Density-matrix bounds for HSC⁺ as the S–H bond stretches, (6e, 6o)

The model geometry is Cs, with these bond lengths in Å: C–S 1.60; S–H 1.42. Angle: H–S–C 69°. From there S–H is set to r = 1.2, 1.42, 1.7, 2.1, 2.4, 2.8 and 3.5 Å, the pieces moving rigidly. At each point H is the Coulomb Hamiltonian of 6 electrons in the 6 natural orbitals of a ¹A′ CASSCF/cc-pVDZ solution, with 8 inner orbitals (7 a′, 1 a″) kept full. This finite model is defined by its integrals in double precision, and its lower bounds say nothing about the continuum.

Orbitals at 1.42 Å (Cs labels; main atomic weights):
1 (a′): σ(S–H); S 3p 50%, H 1s 32%
2 (a″): π(C–S); S 3p 69%, C 2p 30%
3 (a′): on C; C 2s 74%, C 2p 23%
4 (a″): π*(C–S); C 2p 69%, S 3p 30%
5 (a′): C 2p
6 (a′): σ*(S–H); H 1s 54%, S 3p 37%

E(r) is H's lowest singlet eigenvalue, in millihartree (mEh) from −435.520 hartree. The correlation energy will mean its depth below the restricted Hartree–Fock solution of H that is reached from Φ, the closed-shell determinant of these orbitals with most weight in that state. How do the lower bounds hold up along this path, and do MP2 or coupled cluster fall below them?

Energy bounds are rounded outwards (lower ones down, upper ones up), and MP2, CCSD and CCSD(T) energies towards E. The bounds' gaps, and the percentages that follow, come from the printed numbers.

⟨H⟩ is linear in the one- and two-electron density matrices (the moments), so its minimum under conditions that every state obeys is a lower bound, here certified in interval arithmetic. The minimizing moments are called the optimum. With annihilators a, occupations n = a†a and their total N, ⟨B†B⟩ ≥ 0 for any linear combination B of monomials aa (D), a†a† (Q) or a†a (G). For aaa (T1) or a†aa (T2), the three-electron terms cancel in ⟨B†B + BB†⟩ ≥ 0. The moments are spin-invariant, and obey the sum rules ⟨X(N − 6)⟩ = ⟨XS_z⟩ = 0 for X = 1 or a†a.

Full CI gives the trial state Ψ (¹A′), which is numerically exact, so the gaps below are the lower bounds' own slack.
r | natural occupations | weight of Φ | correlation energy | E ≤
1.2 Å | 1.97 1.94 1.93 0.08 0.07 0.02 | 0.92 | 69.6 | −47.650
1.42 Å | 1.96 1.94 1.93 0.08 0.06 0.03 | 0.92 | 74.5 | −75.671
1.7 Å | 1.94 1.94 1.93 0.08 0.06 0.05 | 0.91 | 81.9 | −60.782
2.1 Å | 1.93 1.93 1.87 0.12 0.08 0.07 | 0.87 | 94.0 | −20.424
2.4 Å | 1.92 1.90 1.79 0.20 0.09 0.08 | 0.82 | 106 | 4.92
2.8 Å | 1.87 1.86 1.35 0.66 0.13 0.13 | 0.58 | 152 | 13.52
3.5 Å | 1.86 1.86 1.09 0.91 0.14 0.14 | 0.46 | 196 | 11.86

Lower bounds, with each gap as a share of the correlation energy:
r | DQ | DQG | DQG+T1 | DQG+T1+T2
1.2 Å | −422 (538%) | −63.38 (23%) | −49.638 (2.9%) | −47.896 (0.35%)
1.42 Å | −552 (639%) | −93.87 (24%) | −78.33 (3.6%) | −76.003 (0.45%)
1.7 Å | −625 (689%) | −82.4 (26%) | −64.64 (4.7%) | −61.304 (0.64%)
2.1 Å | −651 (671%) | −46.2 (27%) | −26.61 (6.6%) | −21.528 (1.2%)
2.4 Å | −681 (647%) | −22.9 (26%) | −3.76 (8.2%) | 2.48 (2.3%)
2.8 Å | −670 (450%) | −4.27 (12%) | 6.65 (4.5%) | 10.33 (2.1%)
3.5 Å | −657 (341%) | −3.86 (8.0%) | 5.96 (3.0%) | 8.60 (1.7%)
mean seconds | 0.05 | 0.08 | 0.1 | 0.6

Next is the DQG optimum, uncertified. An eigenvalue is the least value of a condition's mean square over B with coefficients of norm 1 (– if above −10⁻⁵).
r | DQG gap | largest difference from Ψ's occupations | T1 eigenvalue | T2 eigenvalue | gap closed by T1
1.2 Å | 15.73 | 0.019 | −0.022 | −0.032 | 87%
1.42 Å | 18.199 | 0.024 | −0.028 | −0.038 | 85%
1.7 Å | 21.618 | 0.035 | −0.040 | −0.053 | 82%
2.1 Å | 25.776 | 0.054 | −0.047 | −0.062 | 76%
2.4 Å | 27.82 | 0.070 | −0.048 | −0.060 | 69%
2.8 Å | 17.79 | 0.053 | −0.041 | −0.053 | 61%
3.5 Å | 15.72 | 0.033 | −0.032 | −0.055 | 62%

At 1.42 Å, Ψ has the leading weights |222000⟩ 0.917, |202200⟩ 0.023, |220020⟩ 0.022 (digits are occupations of that point's natural orbitals, in order). The DQG optimum violates T1, for example on orbitals 1 [σ(S–H)], 3 [on C] and 5 [C 2p]. Take B₁ = a₃↓a₃↑a₁↑ and B₂ = a₅↓a₅↑a₁↑ (braces are anticommutators).
rounded mean of | Ψ | DQG
{B₁†, B₁} = n₁↑n₃↑n₃↓ + (1−n₁↑)(1−n₃↑)(1−n₃↓) = 1 − n₁↑ − n₃↑ − n₃↓ + n₁↑n₃↑ + n₁↑n₃↓ + n₃↑n₃↓ | 0.947 | 0.968
{B₂†, B₂} = n₁↑n₅↑n₅↓ + (1−n₁↑)(1−n₅↑)(1−n₅↓) | 0.036 | 0.015
{B₁†, B₂} = [n₁↑ + (1−n₁↑)]a†₃↑a†₃↓a₅↓a₅↑ = a†₃↑a†₃↓a₅↓a₅↑ | −0.150 | −0.164
In the last column the cross term's size exceeds the Cauchy–Schwarz limit √(0.968×0.015) = 0.120. For B = B₁ + 5B₂, ⟨B†B + BB†⟩ = 0.968 + 25×0.015 − 10×0.164 = −0.297, against 0.347 in Ψ. Alone, this 2×2 block gives E ≥ −93.33, closing 3.0% of the gap.

That optimum also violates T2, for example on orbitals 1 [σ(S–H)], 2 [π(C–S)], 4 [π*(C–S)], 5 [C 2p] and 6 [σ*(S–H)]. Take B₁ = a†₁↓a₆↓a₄↑ and B₂ = a†₅↓a₆↓a₂↑.
rounded mean of | Ψ | DQG
{B₁†, B₁} = (1−n₁↓)n₄↑n₆↓ + n₁↓(1−n₄↑)(1−n₆↓) = n₁↓ − n₁↓n₄↑ − n₁↓n₆↓ + n₄↑n₆↓ | 0.946 | 0.954
{B₂†, B₂} = n₂↑(1−n₅↓)n₆↓ + (1−n₂↑)n₅↓(1−n₆↓) | 0.017 | −0.002
{B₁†, B₂} = [n₆↓ + (1−n₆↓)]a†₄↑a†₅↓a₂↑a₁↓ = a†₄↑a†₅↓a₂↑a₁↓ | 0.048 | 0.086
The last column's −0.002 for B₂ is already impossible, and the cross term makes it worse. For B = B₁ − 7B₂, ⟨B†B + BB†⟩ = 0.954 − 49×0.002 − 14×0.086 = −0.348, against 1.107 in Ψ. Alone, this 2×2 block gives E ≥ −93.49, closing 2.1% of the gap.

At 2.4 Å, where the DQG gap is largest in mEh, Ψ has the leading weights |222000⟩ 0.821, |220200⟩ 0.077, |211101⟩ 0.019. The DQG optimum violates T1, for example on orbitals 3 [σ(S–H)], 4 [σ*(S–H)] and 6 [in-plane π*(C–S)]. Take B₁ = a₆↑a₄↓a₄↑ and B₂ = a₆↑a₃↓a₃↑.
rounded mean of | Ψ | DQG
{B₁†, B₁} = n₄↑n₄↓n₆↑ + (1−n₄↑)(1−n₄↓)(1−n₆↑) = 1 − n₄↑ − n₄↓ − n₆↑ + n₄↑n₄↓ + n₄↑n₆↑ + n₄↓n₆↑ | 0.857 | 0.877
{B₂†, B₂} = n₃↑n₃↓n₆↑ + (1−n₃↑)(1−n₃↓)(1−n₆↑) | 0.102 | 0.064
{B₁†, B₂} = [n₆↑ + (1−n₆↑)]a†₄↑a†₄↓a₃↓a₃↑ = a†₄↑a†₄↓a₃↓a₃↑ | −0.268 | −0.268
In the last column the cross term's size exceeds the Cauchy–Schwarz limit √(0.877×0.064) = 0.237. For B = B₁ + 3B₂, ⟨B†B + BB†⟩ = 0.877 + 9×0.064 − 6×0.268 = −0.155, against 0.167 in Ψ. Alone, this 2×2 block gives E ≥ −22.6, closing 1.1% of the gap.

That optimum also violates T2, for example on orbitals 3 [σ(S–H)], 4 [σ*(S–H)] and 6 [in-plane π*(C–S)]. Take B₁ = a†₃↓a₆↑a₄↑ and B₂ = a†₄↓a₆↑a₃↑.
rounded mean of | Ψ | DQG
{B₁†, B₁} = (1−n₃↓)n₄↑n₆↑ + n₃↓(1−n₄↑)(1−n₆↑) = n₃↓ − n₃↓n₄↑ − n₃↓n₆↑ + n₄↑n₆↑ | 0.857 | 0.896
{B₂†, B₂} = n₃↑(1−n₄↓)n₆↑ + (1−n₃↑)n₄↓(1−n₆↑) | 0.102 | 0.064
{B₁†, B₂} = −[n₆↑ + (1−n₆↑)]a†₄↑a†₄↓a₃↓a₃↑ = −a†₄↑a†₄↓a₃↓a₃↑ | 0.268 | 0.268
In the last column the cross term's size exceeds the Cauchy–Schwarz limit √(0.896×0.064) = 0.239. For B = B₁ − 3B₂, ⟨B†B + BB†⟩ = 0.896 + 9×0.064 − 6×0.268 = −0.136, against 0.167 in Ψ. Alone, this 2×2 block gives E ≥ −22.7, closing 0.7% of the gap.

At 3.5 Å, Ψ has the leading weights |222000⟩ 0.463, |220200⟩ 0.376, |211110⟩ 0.028. The DQG optimum violates T1, for example on orbitals 2 [in-plane π(C–S)], 3, 4 [nonbonding] and 5 [in-plane π*(C–S)]. Take B₁ = a₄↓a₄↑a₂↑ and B₂ = a₅↓a₄↑a₃↑.
rounded mean of | Ψ | DQG
{B₁†, B₁} = n₂↑n₄↑n₄↓ + (1−n₂↑)(1−n₄↑)(1−n₄↓) = 1 − n₂↑ − n₄↑ − n₄↓ + n₂↑n₄↑ + n₂↑n₄↓ + n₄↑n₄↓ | 0.427 | 0.444
{B₂†, B₂} = n₃↑n₄↑n₅↓ + (1−n₃↑)(1−n₄↑)(1−n₅↓) | 0.030 | 0.002
{B₁†, B₂} = [n₄↑ + (1−n₄↑)]a†₂↑a†₄↓a₅↓a₃↑ = a†₂↑a†₄↓a₅↓a₃↑ | −0.080 | −0.088
In the last column the cross term's size exceeds the Cauchy–Schwarz limit √(0.444×0.002) = 0.030. For B = B₁ + 4B₂, ⟨B†B + BB†⟩ = 0.444 + 16×0.002 − 8×0.088 = −0.228, against 0.267 in Ψ. Alone, this 2×2 block, the better of two tried, gives E ≥ −3.02, closing 5.3% of the gap.

MP2, CCSD (iterated from the CISD amplitudes) and CCSD(T) are floating-point values for the same H, on the restricted Hartree–Fock solution that Φ relaxes to. A value below a lower bound is marked with the first rung that shows it. Unmarked values lie above E.
r | HOMO–LUMO gap (hartree) | MP2 | CCSD | CCSD(T)
1.2 Å | 0.57 | −22.3 | −45.4 | −46.96
1.42 Å | 0.57 | −49.3 | −72.8 | −74.82
1.7 Å | 0.57 | −32.1 | −57.2 | −59.70
2.1 Å | 0.47 | 13.5 | −16.0 | −19.04
2.4 Å | 0.39 | 46.6 | 10.2 | 6.38
2.8 Å | 0.30 | 98.4 | 33.0 | 4.0 < DQG+T1
3.5 Å | 0.20 | 135.6 | 43.3 | −274.3 < DQG
CCSD(T) is below this H's exact energy at 2.8 Å and 3.5 Å, at 3.5 Å by at least 8.60 − (−274.3) = 282.9 mEh (144% of the correlation energy).

One point's lower bound and another's upper bound enclose E(3.5 Å) − E(1.42 Å), which the trial energies put at 87.531.
conditions | at least | at most | width over that
DQG | −3.86 − (−75.671) = 71.811 | 11.86 − (−93.87) = 105.73 | 39%
DQG+T1 | 5.96 − (−75.671) = 81.631 | 11.86 − (−78.33) = 90.19 | 9.8%
DQG+T1+T2 | 8.60 − (−75.671) = 84.271 | 11.86 − (−76.003) = 87.863 | 4.1%
DQG+T1 proves that 1.42 Å is the lowest of these points in this orbital space, whereas DQG cannot rule out 1.7 Å.